Ground state of a quantum tree with five Dirichlet ends

The wires are AB, CD, DE, DF, FG, FH, IK, IL, KM, AO, CO, HO, IO, KO of length 1; AC, FI, HJ of length 2. On each, the Hamiltonian is −d²/dx². At an end marked O, ψ = 0. At the vertices A to M, ψ is continuous and its outgoing slopes add up to zero. Bound the lowest level λ₁.

Bounds are rounded outwards (lower ones down, upper ones up), and the tabulated energies are rounded up. Gaps come from the printed bounds.

The total length is 20, and cutting AB, DE, FG, HJ, IL or KM would isolate a part from O, so rearrangement onto an interval with one free end gives λ₁ ≥ π²/1600 ≥ 0.00616.

The torsion function w solves −w″ = 1. Its vertex values, named after the vertices, obey Σ(own − neighbour's)/ℓ = Σℓ/2, summed over a vertex's wires, of lengths ℓ:

5A − 2B − C = 4
−2A + 2B = 1
−A + 5C − 2D = 4
−2C + 6D − 2E − 2F = 3
−2D + 2E = 1
−2D + 7F − 2G − 2H − I = 5
−2F + 2G = 1
−2F + 5H − J = 4
−F + 7I − 2K − 2L = 5
−H + J = 2
−2I + 6K − 2M = 3
−2I + 2L = 1
−2K + 2M = 1

So (A, B, C, D, E, F, G, H, I, J, K, L, M) = (636, 745, 818, 1291, 1400, 1328, 1437, 991, 768, 1427, 602, 877, 711)/218.

wire | ℓ | w, with x from the first end | maximum | ∫w | ∫w²
AB | 1 | 318/109 + x − x²/2 | 3.417 at B | 3.251 | 10.59
AC | 2 | 318/109 + 309x/218 − x²/2 | 3.922 at x = 309/218 | 7.336 | 27.07
CD | 1 | 409/109 + 291x/109 − x²/2 | 5.922 at D | 4.920 | 24.60
DE | 1 | 1291/218 + x − x²/2 | 6.422 at E | 6.255 | 39.15
DF | 1 | 1291/218 + 73x/109 − x²/2 | 6.146 at x = 73/109 | 6.090 | 37.09
FG | 1 | 664/109 + x − x²/2 | 6.5917 at G | 6.425 | 41.30
FH | 1 | 664/109 − 114x/109 − x²/2 | 6.092 at F | 5.402 | 29.38
FI | 2 | 664/109 − 31x/109 − x²/2 | 6.092 at F | 10.281 | 54.00
HJ | 2 | 991/218 + 2x − x²/2 | 6.546 at J | 11.758 | 69.84
IK | 1 | 384/109 − 57x/218 − x²/2 | 3.523 at I | 3.226 | 10.45
IL | 1 | 384/109 + x − x²/2 | 4.023 at L | 3.856 | 14.89
KM | 1 | 301/109 + x − x²/2 | 3.261 at M | 3.095 | 9.60
AO | 1 | 318/109 − 527x/218 − x²/2 | 2.917 at A | 1.542 | 3.09
CO | 1 | 409/109 − 709x/218 − x²/2 | 3.752 at C | 1.959 | 5.01
HO | 1 | 991/218 − 441x/109 − x²/2 | 4.546 at H | 2.356 | 7.28
IO | 1 | 384/109 − 659x/218 − x²/2 | 3.523 at I | 1.845 | 4.44
KO | 1 | 301/109 − 493x/218 − x²/2 | 2.761 at K | 1.464 | 2.78

For a positive function, the least value of −w″/w is a lower bound (Barta), so λ₁ ≥ 1/max w ≥ 0.1517. As a trial state, w gives λ₁ ≤ ∫w/∫w² ≈ 81.06/390.6, at most 0.2076.

A bound on λ₂ comes from the trace of the Green function. Between vertices it is the inverse R of the conductance matrix, and 218R has the lower triangle

A: 160
B: 160 378
C: 44 44 132
D: 30 30 90 210
E: 30 30 90 210 428
F: 16 16 48 112 112 176
G: 16 16 48 112 112 176 394
H: 8 8 24 56 56 88 88 153
I: 4 4 12 28 28 44 44 22 120
J: 8 8 24 56 56 88 88 153 22 589
K: 2 2 6 14 14 22 22 11 60 11 139
L: 4 4 12 28 28 44 44 22 120 22 60 338
M: 2 2 6 14 14 22 22 11 60 11 139 60 357

Setting ψ = 0 at all vertices lowers no level, and reduces Σ1/λₙ by T = Σℓ(Rᵤᵤ + Rᵤᵥ + Rᵥᵥ)/3 = (698 + 672 + 432 + 848 + 498 + 746 + 417 + 680 + 1790 + 319 + 578 + 635 + 160 + 132 + 153 + 120 + 139)/654 = 9017/654. It leaves the lowest levels π²/4 and π²/4. So 1/λ₁ ≤ T + 4/π², or λ₁ ≥ 0.07045, and 1/λ₂ ≤ T + 8/π² − 1/0.2076, or λ₂ ≥ 0.102. That fails to clear 0.2076.

Grounding one more vertex (ψ = 0 there) gives a lowest level of at most λ₂. The new torsion function peaks at 32/5 for A, 6.474 for B, 129/22 for C, 149/30 for D, 5.706 for E, 7/2 for F, 5.074 for G, 4.758 for H, 59/10 for I, 5.800 for J, 6.327 for K, 6.284 for L and 6.445 for M. With F grounded it has A = 26/11, B = 63/22, C = 23/11, D = 45/22, E = 28/11, G = 1/2, H = 3/2, I = 2, J = 7/2, K = 2, L = 5/2, M = 5/2 and peaks at J, so Barta gives λ₂ ≥ 0.285.

With more digits, the energy of w is 81.063/390.58 ≈ 0.207545, and its variance is 20/390.58 − 0.207545² ≈ 0.00813. Temple's bound is 0.207545 − 0.00813/(0.285 − 0.207545), so λ₁ ≥ 0.1025, no better than Barta's 0.1517. Each further step solves −v″ = w and replaces w by v. The table gives its energy and variance, and Temple's bound both with λ₂ ≥ 0.285 and with λ₂ ≥ 0.403, which an exact count of levels proves.

step | upper | variance | lower, with 0.285 | with 0.403 | smaller gap/upper | time so far
1 | 0.2076 | 0.00813 | 0.1025 | 0.1659 | 20% | <1 ms
2 | 0.19854 | 0.000466 | 0.1931 | 0.1962 | 1.2% | 3 ms
3 | 0.19726 | 7.3×10⁻⁵ | 0.19642 | 0.19690 | 0.18% | 6 ms
4 | 0.1970305 | 1.344×10⁻⁵ | 0.196877 | 0.196965 | 0.033% | 10 ms